Bounds on the spin states of two spin-1 ions joined by a ligand at 135°

The cluster has six orbitals and eight electrons, with model parameters in eV:
- ions A and B: orbitals d₁ and d₂ at ε = −11; U = 8, J = 1
- ligand L: orbitals x and y at ε = −6; U = 4, J = 1.2
Each atom has Σ εᵢnᵢ + U Σ nᵢ↑nᵢ↓, plus Kanamori's (U − 5J/2)nᵢnⱼ − 2J Sᵢ·Sⱼ + J(c†ᵢ↑c†ᵢ↓cⱼ↓cⱼ↑ + h.c.) for each pair of its orbitals. The hopping −t Σσ (c†ᵢσ cⱼσ + h.c.) has t = 0.74 for A(d₁)–L(x); t = −0.74 for B(d₁)–L(x); t = 0.31 for A(d₁)–L(y) and B(d₁)–L(y).

E(S) is this finite model's lowest energy with total spin S, measured from −46 eV, the rounded minimum without hopping. Which spin is lowest, and how much of the Hilbert space does a proof need?

Bounds are rounded outwards (lower ones down, upper ones up, after a tiny safety margin that can shift even round values). Differences and percentages come from the printed numbers.

Write n(s) for an atom with n electrons and spin s. The atomic multiplets used below are
- A and B: 1(1/2) at −11; 2(1) at −17; 2(0) at −15; 3(1/2) at −14
- L: 2(1) at −11.6; 2(0) at −9.2 and −6.8; 3(1/2) at −12; 4(0) at −12

Sort the states of spin S into classes by the multiplet on each atom, merging classes that differ by a symmetry of the bond pattern. If a state's parts have lengths xₖ, then ⟨H⟩ ≥ Σ fₖxₖ² − 2Σ τₖₗxₖxₗ, where fₖ is class k's atomic energy and τₖₗ, for l < k, is the norm of the hopping between two classes. So this comparison matrix's lowest eigenvalue bounds E(S) from below. H also conserves the parity of the electron count in each of {A(d₁), L(x), L(y), B(d₁)}, A(d₂) and B(d₂), so each parity sector can have its own matrix, and E(S) is at least the least of their bounds. Numerically a lowest state lies in (even, odd, odd) for S = 0, 1 and 2. There the matrix has eight classes for S = 0, eight classes for S = 1 and three classes for S = 2.

class | A L B | f | τ to earlier rows, S = 0 | τ to earlier rows, S = 1 | τ to earlier rows, S = 2 | x² at the bound, S = 0 | true weight
1 | 2(1) 4(0) 2(1) | 0 | – | – | – | 0.876 | 0.884
2 | 2(1) 4(0) 2(0) | 2 | no such state | – | no such state | – | –
3 | 3(1/2) 3(1/2) 2(1) | 3 | 1.13 to 1 | 1.13 to 1, 0.802 to 2 | 1.13 to 1 | 0.120 | 0.113
4 | 2(0) 4(0) 2(0) | 4 | – | no such state | no such state | 0.00002 | <10⁻⁵
5 | 3(1/2) 3(1/2) 2(0) | 5 | 1.13 to 4 | 0.802 to 2 | no such state | 0.0003 | 0.00006
6 | 3(1/2) 2(1) 3(1/2) | 6.4 | 0.567 to 3, 0.983 to 5 | 0.983 to 3, 0.802 to 5 | 1.13 to 3 | 0.001 | 0.0004
7 | 3(1/2) 2(0) 3(1/2) | 8.8 | 0.983 to 3, 0.567 to 5 | 0.983 to 3, 0.567 to 5 | no such state | 0.001 | 0.001
8 | 3(1/2) 4(0) 1(1/2) | 9 | 0.983 to 3, 0.567 to 5 | 0.983 to 3, 0.567 to 5 | no such state | 0.001 | 0.0007
9 | 3(1/2) 2(0) 3(1/2) | 11.2 | 0.983 to 3, 0.567 to 5 | 0.983 to 3, 0.567 to 5 | no such state | 0.0009 | 0.0004

With their entries unrounded, the matrices' lowest eigenvalues are at least −0.4195, −0.4726 and −0.4009. Next, keep all states below a cut in f. Alone they give an upper bound. Keeping their coupling to the rest, whose own block is replaced by floors from its comparison matrix, gives a lower bound. For S = 0 the cuts keep 1, 1, 29, 62 and 76 of 105 states. The last row is a verified diagonalization, and the others took 0.2 s in all.

method | E(0) | E(1) | E(2)
classes by charge alone | ≥ −0.7983 | ≥ −0.6295 | ≥ −0.4070
classes by multiplet | ≥ −0.4285 | ≥ −0.5227 | ≥ −0.4070
classes by multiplet and parity | ≥ −0.4195 | ≥ −0.4726 | ≥ −0.4009
cut at 1 eV | [−0.420, 0.001] | [−0.473, 0.001] | [−0.401, 0.001]
cut at 3 eV | [−0.420, 0.001] | [−0.473, 0.001] | [−0.401, 0.001]
cut at 6 eV | [−0.4049, −0.3807] | [−0.4003, −0.3807] | [−0.3911, −0.3807]
cut at 10 eV | [−0.4049, −0.3999] | [−0.4003, −0.3970] | [−0.3911, −0.3910]
cut at 16 eV | [−0.4049, −0.4048] | [−0.4003, −0.4002] | [−0.3911, −0.3910]
all states | [−0.40482, −0.40481] | [−0.40029, −0.40028] | [−0.39107, −0.39106]

For S = 0 the multiplet bound in the sector shown misses the last row's upper end by 0.01469 eV, or 3.6% of |E(0)|, which measures the gain from hopping. Making the true state's couplings between classes all negative changes nothing, so the slack comes from its parts not attaining the norms and floors. The ground state is a singlet, and the triplet is 4.52 to 4.54 meV higher. Given its upper bound, the rows down to the cut at 6 eV already exclude the other spins shown. Comparing the bounds by multiplet and parity with each other would wrongly favour S = 1. Successive intervals from S = 0 are in the ratio 1 : 2.04, where a Heisenberg coupling gives 1 : 2 and pure double exchange gives equal ones.

With every hopping scaled, the bound by multiplet and parity and a numerical eigenvector give these brackets.

factor | E(0) | E(1) | E(2) | width/|E(0)|
0.25 | [−0.02678, −0.02671] | [−0.02702, −0.02668] | [−0.02670, −0.02664] | 0.26%
0.5 | [−0.1067, −0.1055] | [−0.1104, −0.1052] | [−0.10533, −0.10452] | 1.1%
1.5 | [−0.922, −0.859] | [−1.131, −0.842] | [−0.842, −0.806] | 7.3%
2 | [−1.593, −1.434] | [−2.046, −1.396] | [−1.384, −1.307] | 11%